Carrying a lower bound's operators from one geometry to the next: 5 electrons in 5 orbitals of C₃⁺ as a chain with spacing 1.35 Å and an angle of 160°

C₃⁺, as a chain with spacing 1.35 Å and an angle of 160°. It lies in the yz plane. We keep 5 electrons in 5 localized ROHF/cc-pVDZ orbitals of the doublet, and freeze the other 12. Filled in the mean field: 1 = π(C1–C2–C3), 2 = πx(C1–C2–C3). Half filled: 3 = sp(C1). Empty: 4 = π*(C1–C2), 5 = πx*(C1–C2).

Let a_p and b_p remove an up and a down electron from orbital p, and E_pq = a_p†a_q + b_p†b_q. Then H = Σ h_pq E_pq + ½ Σ (pq|rs) (E_pq E_rs − δ_qr E_ps) is defined by these rounded integrals, with h_pq = h_qp and (pq|rs) = (qp|rs) = (rs|pq). Any others are set to zero. That can drop small repulsion integrals. With that and the rounding, this H is only a model of the active space. Energies are in millihartree.
h11 = −2339, h22 = −2324, h33 = −2398, h44 = −2151, h55 = −2147, h13 = 19, h14 = −16, h25 = −16, h34 = −3
(11|11) = 442, (11|22) = 405, (11|33) = 363, (11|44) = 440, (11|55) = 411, (22|22) = 436, (22|33) = 363, (22|44) = 408, (22|55) = 438, (33|33) = 687, (33|44) = 494, (33|55) = 494, (44|44) = 516, (44|55) = 473, (55|55) = 516
(12|12) = 17, (13|13) = 17, (14|14) = 125, (15|15) = 13, (23|23) = 17, (24|24) = 12, (25|25) = 124, (34|34) = 52, (35|35) = 52, (45|45) = 21
(11|13) = −3, (11|14) = −38, (11|25) = −31, (22|14) = −28, (22|25) = −35, (22|34) = −2, (33|13) = −14, (33|14) = 120, (33|25) = 120, (33|34) = 10, (44|13) = −6, (44|14) = 40, (44|25) = 34, (44|34) = 3, (55|13) = −7, (55|14) = 33, (55|25) = 40, (55|34) = 2
(12|15) = −4, (12|24) = −3, (12|45) = 15, (13|14) = −6, (13|25) = −6, (13|34) = 23, (14|25) = 100, (14|34) = 3, (15|24) = 12, (15|35) = −3, (15|45) = 3, (23|35) = 23, (24|45) = 4, (25|34) = 5

E₀ is the lowest energy of this finite-basis H for 5 electrons with total spin 1/2. ⟨H⟩ is linear in the moments γ_pq = ⟨E_pq⟩ and Γ(pq|rs) = ⟨E_pq E_rs⟩ − δ_qr γ_ps, the spin-free one- and two-electron reduced density matrices (RDMs). As H is real, we can take the state to be real, with γ_pq = γ_qp and Γ(pq|rs) = Γ(rs|pq) = Γ(qp|sr). Minimizing ⟨H⟩ over all values of the moments that meet a chosen set of necessary conditions is a semidefinite program, and gives a lower bound (the variational 2-RDM method, or bootstrap).

Our operators are the excitations E_pq, the triplet excitations M_pq = √6 b_p†a_q, the singlet pairs S_pq = b_q a_p + b_p a_q, the triplet pairs T_pq = √6 a_q a_p, the hole pairs S† and T†, and c_p = √2 a_p and c†. The square roots only clear fractions. Averaging a state over all directions of its spin leaves γ and Γ unchanged, so we always do so, for trial states too. Then γ and Γ determine the averages of our operators' products. Normal ordering gives
⟨E_pq†E_rs⟩ = δ_pr γ_qs + Γ(qp|rs)
⟨M_pq†M_rs⟩ = 3δ_pr γ_qs − Γ(qp|rs) − 2Γ(qs|rp)
⟨S_pq†S_rs⟩ = Γ(pr|qs) + Γ(ps|qr)

The N-representability conditions that we impose are:
- Sum rules, two for the number of electrons and one for the total spin: Σ γ_pp = 5, Σ_r Γ(pq|rr) = 4γ_pq and Σ Γ(pq|qp) = −4.
- Box bounds: 0 ≤ γ_pp ≤ 2, 0 ≤ Γ(pp|qq) ≤ 4, and any other γ is within ±1 and Γ within ±2.
- ⟨A†A⟩ ≥ 0 for each single operator A above.
- The square O†O has ⟨O†O⟩ ≥ 0 for every real combination O of the operators in a chosen basis, so that their moment matrix ⟨A†B⟩ is positive semidefinite. It has a block for each type of operator, and the constant 1 counts as type E. Complete blocks give the P (S, T), Q (S†, T†) and G (E, M) conditions.

This H is small enough to diagonalize, so we do that first. To make a trial state, we take the main kets of the exact lowest state, and optimize and round their amplitudes. This trial state, which we don't normalize, gives an upper bound. In its kets, pq creates the singlet pair a_p†b_q† + a_q†b_p†, pp creates a_p†b_p†, and a lone p creates a_p†.
ψ = 50|11 22 3⟩ − 7|11 55 3⟩ − 7|22 44 3⟩ − 4|11 23 5⟩ − 4|13 22 4⟩ − 3|14 25 3⟩ + 2|12 45 3⟩ + 2|44 55 3⟩ − |34 55 1⟩ − |35 44 2⟩
Its energy is U ≈ −7914.506, and its correlation energy, counted from its first ket, is 73. The orbitals hold 1.92, 1.92, 1.00, 0.08 and 0.08 electrons. By the gap we mean U minus the lower bound, and by a gain or loss a rise or fall of the lower bound. We also solve with complete blocks beforehand, and use that bound and E₀ to judge our progress and decide when to stop.

We start from 25 operators, and add 6 by a quick search that, after each solve, takes the candidate with the highest estimated gain per operator. That gives this basis:
Complete blocks: S†, T†
Block E: 1, E14, E25, E33, E41, E52
The bound is then −8049.7.

At each step we look for single operators or small groups that would rule out the current minimizer, and shortlist them, mainly by cheap estimates that use ψ. We try each candidate by solving again, and keep the one that raises the bound most per operator. Those that we show or work through are picked afterwards: the winner, and a sample that favours large gains and violations. Choices are made before rounding, and ties or very near ties are broken arbitrarily. Gains, losses and computed bounds follow from the rounded gaps, so a very small gain or loss shows as zero. Moments, matrix entries, weights and other diagnostics are each rounded from unrounded values, so they can disagree in the last digits, or show as zero when small. Numbers are computed in floating point unless they are called proved. Proved bounds are rounded outwards, and the windows between them come from the printed numbers, as do percentages. By the minimizer we mean the optimal moments, taken near their analytic centre if they aren't unique.

In tables, O combines the new operators, and perhaps some already in the basis, so that its square has a negative average at the minimizer.

Steps 1 to 12, showing only what we keep:
step | gap | add | O | ⟨O†O⟩ | in ψ | gain
1 | 135.2 | E22 | E14 − 0.4 E22 + 0.4 E33 + 0.3 E41 + 0.2 E52 | −0.14 | 0.16 | 19.8
2 | 115.4 | E55 | E55 + 0.8 E25 − 0.7 E14 | −1.3 | 0.13 | 16.6
3 | 98.8 | E43 | E14 + 0.5 E43 + 0.4 E41 | −0.28 | 0.43 | 12.2
4 | 86.6 | E11 | E25 − 0.4 E11 + 0.2 E41 + 0.2 E52 + 0.7 | −0.12 | 0.025 | 9.0
5 | 77.6 | E45, E54 | E45 + E54 | −3.6 | 0.17 | 14.2
6 | 63.4 | E34 | E34 + 0.8 E25 | −0.45 | 0.10 | 3.8
7 | 59.6 | E31 | E34 + 0.4 E31 | −0.13 | 0.11 | 5.7
8 | 53.9 | E12 | E45 + 0.6 E12 | −0.11 | 0.013 | 3.9
9 | 50.0 | E24 | E24 + E54 | −0.84 | 0.10 | 5.3
10 | 44.7 | S23, S35 | S35 + 0.3 S23 | −0.12 | 0.062 | 4.4
11 | 40.3 | E15 | E15 + 0.9 E45 | −0.49 | 0.083 | 2.6
12 | 37.7 | S33, S55 | S55 + 0.9 S33 | −0.79 | 0.080 | 3.6

With 15 operators added, the gap is 34.1. We stop here, and accept this gap against the 13.56 that complete blocks would leave. We try removing each operator in turn, and drop T13†, T14†, T24†, T25†, T34†, T35† and T45†, which add little. The gap is then 34.9.

The dual solution is a certificate: it writes ⟨H⟩ as the bound plus nonnegative terms, such as weighted squares. A term's slack is its value in ψ, so the slacks add up to the gap and show where the bound, or ψ, falls short. In a tight certificate, an operator's square can therefore have a large weight only if the operator nearly annihilates ψ. A certificate's split into squares isn't unique, so squares that we quote in different places can come from different splits.

The sum-of-squares certificate for the conditions that we chose, rounded to rational numbers and verified in exact arithmetic, proves E₀ ≥ −7949.4. These are some of its main squares:
weight | operator | slack
154 | E14 + 0.58 E25 − 0.35 E22 + 0.75 + … | 4.8
102 | E25 + 0.22 E52 + 0.17 E41 + 0.15 E33 + … | 2.2
42 | S11† − 0.41 S14† + 0.2 S44† + 0.09 S22† + … | 1.6
40 | E55 + 0.74 E22 + 0.41 E11 − 2.19 + … | 0.8
To see why E25 and E52 go together, note that E25|11 55 3⟩ = E52|11 22 3⟩. These kets have amplitudes −7 and 50 in ψ, so they cancel in E25 + 0.14 E52. Its square averages to 0.056 in ψ, against 0.093 for E25 alone.
Note that S11†|22 44 3⟩ = S44†|11 22 3⟩. These kets have amplitudes −7 and 50 in ψ, so they cancel in S11† + 0.14 S44†. Its square averages to 0.0037 in ψ, against 0.080 for S11† alone.
The sum E22 + E55 counts the electrons in πx(C1–C2–C3) and πx*(C1–C2) together, and that number fluctuates much less than its parts: its variance is 0 in ψ, against 0.11 for E55 alone.

With the trial state, we have proved −7949.4 ≤ E₀ ≤ −7914.5, a window of 34.9, or 48% of ψ's correlation energy. Our earlier diagonalization gave E₀ ≈ −7916.5, so the lower bound is off by 32.9 and the upper by 2.0.

The next geometry: 5 electrons in 5 orbitals of C₃⁺ as a chain with spacing 1.35 Å and an angle of 75°. The orbitals are now 1 = σ(C1–C2–C3), 2 = πx(C1–C2–C3), 3 = sp(C1), 4 = π*(C1–C2), 5 = πx*(C1–C2). We number each geometry's orbitals to match the last as well as we can, by their names, integrals and mean-field density, and carry each operator over by those numbers. H now has these integrals:
h11 = −2567, h22 = −2450, h33 = −2374, h44 = −2219, h55 = −2192, h13 = 58, h14 = 52, h25 = 14, h34 = 6
(11|11) = 491, (11|22) = 414, (11|33) = 354, (11|44) = 430, (11|55) = 434, (22|22) = 452, (22|33) = 388, (22|44) = 413, (22|55) = 448, (33|33) = 616, (33|44) = 488, (33|55) = 455, (44|44) = 518, (44|55) = 460, (55|55) = 500
(12|12) = 32, (13|13) = 21, (14|14) = 103, (15|15) = 39, (23|23) = 15, (24|24) = 13, (25|25) = 116, (34|34) = 46, (35|35) = 38, (45|45) = 23
(11|13) = −6, (11|14) = 57, (11|25) = −59, (11|34) = 2, (22|13) = −10, (22|14) = −9, (22|25) = −11, (22|34) = 3, (33|13) = −32, (33|14) = −94, (33|25) = 97, (33|34) = −10, (44|13) = −20, (44|14) = −51, (44|25) = 46, (44|34) = −5, (55|13) = −15, (55|14) = −15, (55|25) = 12, (55|34) = −3
(12|15) = −26, (12|24) = 2, (12|45) = −18, (13|14) = 15, (13|25) = −16, (13|34) = −12, (14|25) = −82, (15|23) = −2, (15|24) = −14, (15|35) = −2, (15|45) = 8, (23|35) = 19, (24|45) = 4, (25|34) = −3

As before, we first diagonalize H, solve with complete blocks, and make a trial state:
ψ = 100|11 22 3⟩ − 13|11 55 3⟩ − 9|22 44 3⟩ + 7|11 35 2⟩ + 5|13 22 4⟩ + 5|14 25 3⟩ + 4|11 25 3⟩ − 4|22 55 3⟩ − 3|12 45 3⟩ + 2|44 55 3⟩ + |22 33 4⟩ − |25 33 1⟩ + |25 44 3⟩
Its energy is U ≈ −8473.889, and its correlation energy, counted from its first ket, is 49. The orbitals hold 1.96, 1.94, 1.00, 0.04 and 0.06 electrons.

With the same 39 operators, the bound is −8510.9 and the gap is 37.0. This is what removing some of them would lose, for the last H and for this one:
operator | loss before | loss now
E15 | 4.3 | 0.9
E33 | 209.4 | 59.2
E34 | 16.0 | 11.0
E52 | 77.9 | 48.9
E54 | 24.8 | 27.5
S23† | 6.4 | 28.5
S35† | 14.9 | 16.8
S45† | 52.1 | 58.9

Step 1. The gap is 37.0. We try 28 candidates.
Slack in each block or other part of the certificate, leaving out any that rounds to zero: box bounds 8.0, single operators 1.1, E 10.3, S 2.2, S† 13.4, T† 2.0.
Terms with most slack, taking at most one from each block: 4.0(2 − Γ(15|32)) has 8; the square of S11† + 0.56 S33† + 0.54 S22† + 0.38 S14† + … with weight 40 has 6; the square of E14 − 0.93 E25 + 0.38 E34 − 0.93 + … with weight 103 has 5.
The off-diagonal moments that lower the minimizer's energy most, relative to ψ, are Γ(25|25) = −0.36 (−0.25 in ψ; coefficient 116 in ⟨H⟩, counting every term with this moment), Γ(14|14) = −0.30 (−0.17 in ψ; coefficient 103 in ⟨H⟩), γ13 = −0.10 (0.00 in ψ; coefficient 116 in ⟨H⟩) and Γ(11|14) = −0.12 (−0.05 in ψ; coefficient 114 in ⟨H⟩).
As a check, we then solve for each operator not yet in block E, with these gains: E13 → 2.3; E21 → 0.1; E23 → 8.0; E32 → 0.6; E35 → 1.8; E42 → 0.4; E44 → 0.0; E51 → 0.3; E53 → 8.5.
And for each not yet in block S: S11 → 0.2; S12 → 0.9; S13 → 0.0; S14 → 0.0; S15 → 0.0; S22 → 0.9; S24 → 0.0; S25 → 0.0; S34 → 0.4; S44 → 2.3; S45 → 0.9.
And for each not yet in block T†: T13† → 0.0; T14† → 0.0; T24† → 0.8; T25† → 0.0; T34† → 0.0; T35† → 0.5; T45† → 0.0.
The best of these is also the best of our candidates. We keep E53, which moves an electron from sp(C1) to πx*(C1–C2).

If a square averages to −v at the minimizer, forcing it up to zero should raise the bound by about kv²/2, where k is its stiffness. A new operator often gains more than that, since it allows other squares too. One extra solve gives the stiffness of every square: 1/k = gᵀ(∇²Φ)⁻¹g, where g is the gradient of that average with respect to the independent moments, and Φ = −μ Σ log det is the interior-point solver's barrier, summed over the blocks and scalar inequalities, at the central path's point with μ = gap/200.

Step 2. The gap is 28.51. We try 26 candidates, and show 11.
(a) The minimizer has Γ(15|32) = 0.31 (0.00 in ψ; coefficient −4 in ⟨H⟩), γ33 = 1, γ55 = 0.08, Γ(15|51) = −0.06 and Γ(23|32) = −0.96. For O = E15 − E23,
⟨O†O⟩ = [γ55 + Γ(15|51)] + [γ33 + Γ(23|32)] − 2Γ(15|32) = 0.02 + 0.04 − 0.62 = −0.56, against 0.041 in ψ.
Adding E23 would give the enlarged matrix the lowest eigenvalue −0.32, whose eigenvector's square has stiffness 17, which suggests a gain of 0.87. It gains 0.84.
(b) The minimizer has Γ(34|34) = −0.16 (0.00 in ψ; coefficient 46 in ⟨H⟩), Γ(33|33) = 0.02 and Γ(44|44) = 0.06. For O = S33 + 0.9 S44,
⟨O†O⟩ = 2Γ(33|33) + 1.62Γ(44|44) + 3.6Γ(34|34) = 0.04 + 0.10 − 0.58 = −0.44, against 0.028 in ψ.
Adding S44 would give eigenvalue −0.26 and stiffness 70, so we expect 2.4. It gains 2.52.
Gains from other candidates: E13 → 2.37; E21 → 0.07; M11 and M22 → 1.58; M35 and M54 → 0.53; S24 → 0.29; S34 → 0.69; S45 → 0.01; T13† and T25† → 0.66; T24† → 0.62.
We keep S44, which takes a singlet pair from π*(C1–C2). Since S44 takes an electron from the nearly empty π*(C1–C2), it nearly annihilates ψ, and its square averages to only 0.033 there. The new certificate has S44 in the square of S33 + 0.51 S44 + 0.33 S55, with weight 16, and its cross terms with S44 supply 32 of the coefficient 46 of Γ(34|34) in ⟨H⟩.

Step 3. The gap is 25.99. We try 26 candidates, and show 10.
Slack by part: single operators 1.7, E 8.2, S 2.4, S† 11.6, T† 2.1.
Terms with most slack: the square of S11† + 0.54 S22† + 0.32 S14† − 0.28 S13† + … with weight 49 has 4.4; the square of E25 − 0.91 E14 − 0.33 E11 + 0.99 + … with weight 127 has 4.0; the square of S35 + 0.17 S23 with weight 68 has 1.8.
(a) The minimizer has Γ(15|32) = 0.31 (0.00 in ψ; coefficient −4 in ⟨H⟩), γ33 = 1.01, γ55 = 0.08, Γ(15|51) = −0.07 and Γ(23|32) = −0.97. For O = E15 − E23,
⟨O†O⟩ = [γ55 + Γ(15|51)] + [γ33 + Γ(23|32)] − 2Γ(15|32) = 0.01 + 0.04 − 0.62 = −0.57, against 0.041 in ψ.
Adding E23 would give eigenvalue −0.32 and stiffness 14, so we expect 0.72. It gains 0.67.
(b) The minimizer has Γ(13|52) = 0.06 (0.00 in ψ; coefficient −32 in ⟨H⟩) and Γ(25|25) = −0.36 (−0.25 in ψ; coefficient 116 in ⟨H⟩). For A = E25, B = E13, C = E52 and D = E41,
⟨A†A⟩ = γ55 + Γ(25|52) = 0.111
⟨A†B⟩ = Γ(13|52) = 0.056, ⟨B†B⟩ = γ33 + Γ(13|31) = 0.036
⟨A†C⟩ = Γ(25|25) = −0.36, ⟨B†C⟩ = Γ(13|25) = 0.09, ⟨C†C⟩ = γ22 + Γ(25|52) = 1.95
⟨A†D⟩ = Γ(14|25) = 0.27, ⟨B†D⟩ = Γ(13|14) = −0.04, ⟨C†D⟩ = Γ(14|52) = −0.09, ⟨D†D⟩ = γ11 + Γ(14|41) = 1.96
So O = A − 0.9B + 0.2C − 0.1D has ⟨O†O⟩ = −0.10, against 0.037 in ψ.
Adding E13 would give eigenvalue −0.089 and stiffness 440, so we expect 1.7. It gains 2.44.
Gains from other candidates: E21 → 0.07; E51 → 0.19; M11 and M22 → 1.86; M35 and M54 → 0.42; S11 → 1.14; S15 → 0.03; S34 → 0.59; T13† and T25† → 0.49.
We keep E13, which moves an electron from sp(C1) to σ(C1–C2–C3). Since E13 puts an electron into the nearly full σ(C1–C2–C3), it nearly annihilates ψ, and its square averages to only 0.029 there. The new certificate has E13 in the square of E25 − E14 − 0.55 E13 + 2.21 + …, with weight 23, and its cross terms with E13 supply −26 of the coefficient −32 of Γ(13|52) in ⟨H⟩.

Step 4. The gap is 23.55. We try 25 candidates, and show 11.
(a) The minimizer has Γ(12|21) = −1.813 (−1.90 in ψ; coefficient 32 in ⟨H⟩), γ11 = 1.93, γ22 = 1.92, Γ(11|11) = 1.93, Γ(11|22) = 3.75 and Γ(22|22) = 1.92. For O = M11 + M22,
⟨O†O⟩ = [3γ11 − 3Γ(11|11)] + [3γ22 − 3Γ(22|22)] − 2[Γ(11|22) + 2Γ(12|21)] = 0.00 + 0.00 − 0.25 = −0.25, against 0.093 in ψ.
Adding M11 and M22 would give eigenvalue −0.12 and stiffness 200, so we expect 1.4. They gain 2.03.
(b) The minimizer has Γ(25|25) = −0.35 (−0.25 in ψ; coefficient 116 in ⟨H⟩) and Γ(55|55) = 0.016 (0.036 in ψ). For O = S55 + 0.2 S22,
⟨O†O⟩ = 2Γ(55|55) + 0.08Γ(22|22) + 0.8Γ(25|25) = 0.032 + 0.154 − 0.280 = −0.094, against 0.026 in ψ.
Adding S22 would give eigenvalue −0.10 and stiffness 300, so we expect 1.5. It gains 1.54.
Gains from other candidates: E23 → 0.82; E51 → 0.29; M21, M35 and M54 → 0.59; S11 → 1.37; S14 → 0.15; S15 → 0.18; S24 → 0.34; S34 → 0.80; T13† and T25† → 0.56.
We keep S22, which takes a singlet pair from πx(C1–C2–C3). Note that S55|11 55 3⟩ = S22|11 22 3⟩. These kets have amplitudes −13 and 100 in ψ, so they cancel in S55 + 0.13 S22. Its square averages to 0.0067 in ψ, against 0.071 for S55 alone. The new certificate has S22 in the square of S55 + 0.67 S33 + 0.2 S44 + 0.17 S22, with weight 16, and its cross terms with S22 supply 2.2 of the coefficient 13 of Γ(24|24) in ⟨H⟩.

With 4 operators added, the gap is 22.01. We stop here, and accept this gap against the 8.70 that complete blocks would leave. We try removing each operator in turn, and drop E43 and T23†, which add little. The gap is then 22.36.

The sum-of-squares certificate for the conditions that we chose, rounded to rational numbers and verified in exact arithmetic, proves E₀ ≥ −8496.25. These are some of its main squares:
weight | operator | slack
163 | E25 − 0.55 E14 − 0.3 E11 + 0.7 + … | 2.3
91 | E14 + 0.26 E22 + 0.24 E11 − 0.75 + … | 1.3
75 | S12† − 0.43 S15† − 0.19 S45† + 0.03 S24† + … | 1.3
75 | S11† + 0.36 S14† − 0.17 S25† + 0.14 S44† + … | 2.8
Note that S12†|12 45 3⟩ = −2 S45†|11 22 3⟩ and S12†|14 25 3⟩ = S45†|11 22 3⟩. In ψ, |12 45 3⟩, |14 25 3⟩ and |11 22 3⟩ have amplitudes −3, 5 and 100, so they cancel in S12† − 0.11 S45†. Its square averages to 0.00065 in ψ, against 0.024 for S12† alone.

With the trial state, we have proved −8496.25 ≤ E₀ ≤ −8473.88, a window of 22.37, or 46% of ψ's correlation energy. Our earlier diagonalization gave E₀ ≈ −8475.14, so the lower bound is off by 21.11 and the upper by 1.26.

Here is a summary, with the gap that each H has if we give it the final basis, or complete blocks:
angle in degrees | gap at first | added | dropped | kept | gap then | with the final basis | with complete blocks
160 | 135.2 | 15 | 7 | 39 | 34.9 | 30.3 | 13.56
75 | 37.0 | 4 | 2 | 41 | 22.36 | 22.36 | 8.70